Extinction rate of a population with splitting, drift and pair annihilation

Each site of an infinite chain is empty (0) or holds a particle (1). Strings of adjacent sites change as follows:
1 → 0 at rate 1
010 → 101 at rate 1
01 → 10 at rate 0.5
11 → 00 at rate 1
Bound the gap α above the empty state: the supremum of the rates at which the mean particle number decays exponentially from every finite start.

Bounds are rounded outwards (lower ones down, upper ones up). The percentage width comes from the printed bounds.

Let [w] count the occurrences of a pattern w, with * for any site, and let a prime denote the expected rate of change. Empty sites can be eliminated, as in [10] = [1] − [11]. Then
[1]′ = −4[11] + [111]
[11]′ = −3.5[11] + 2.5[1*1] − 4[111] − [1*11] − [11*1] + 2[1111]
[1*1]′ = [1] − 1.5[11] − 5[1*1] + [111] + 2.5[1**1] − 1.5[1*11] − 0.5[11*1] − 2[1111] − [1**11] + [1*111] − [11**1] + [111*1]
[111]′ = −5.5[111] + [1*11] + 1.5[11*1] − 4[1111] − 2[11*11] + 2[11111]

Lower bounds. These equations need not close. It is enough to find a combination F, at least a multiple of the particle number, with F′ ≤ −γF in every finite configuration; then α ≥ γ.
- F = [1] has F′ = −4[11] + [111]. On the configurations 1, 11, 101, 111, 1001, 1011, 1101, 1111, −F′/F is 0, 2.00, 0, 2.33, 0, 1.33, 1.33, 2.50. In general −F′ = 3[11] + [011] ≥ 0, which does not show decay.
- F = 100[1] − 69[11] − 37[1*1] + 41[111] = 35[1] + 24[01] + 37[001] + 4[010] has F′ = −37[1] − 103[11] + 12.5[1*1] + 113.5[111] − 92.5[1**1] + 165.5[1*11] + 149[11*1] − 228[1111] + 37[1**11] − 37[1*111] + 37[11**1] − 82[11*11] − 37[111*1] + 82[11111]. On the configurations 1, 11, 101, 111, 1001, 1011, 1101, 1111, −F′/F is 0.37, 1.35, 0.38, 1.15, 0.83, 0.66, 0.75, 1.05. In general −F′ − 0.37F = 1.23[11] + 34.81[0011] + 0.18[0110] + 55.5[1001] + 55.31[1100] + 5.82[1111] + 37[00011] + 37[01001] + 1.19[01010] + 6.81[11011] ≥ 0, so α ≥ 0.37.

Upper bounds. Ending the process once its particles span more than 3 sites only speeds the decay. The shapes 1, 11, 101, 111 then have the generator G = [[−2,0,1,0], [2,−3.5,0.5,0], [2,0.5,−5,0], [2,2,1,−5.5]]. The vector f = (16, 17, 11, 18) has −Gf = (21, 22, 14.5, 22) ≤ 1.32f, so α ≤ 1.32. Widths 2, 4, 6, 9, 12 with f optimized give 2.00, 0.911, 0.674, 0.588, 0.5663 (the last in 4 s).

An F with F′ ≥ −γF likewise gives α ≤ γ. Linear programs over the patterns up to each length, verified in integers, give:
length | α ≥ | α ≤ | seconds
1 | none | 3.00 | 0.1
2 | none | 1.56 | 0.2
3 | 0.372 | 1.18 | 0.2
4 | 0.442 | 0.882 | 0.2
5 | 0.529 | 0.726 | 0.3
6 | 0.548 | 0.648 | 0.7
8 | 0.5576 | 0.589 | 12

So 0.5576 ≤ α ≤ 0.5663, a width of 1.5% of the upper bound. Of the lengths tried, 3 is the first to prove exponential extinction.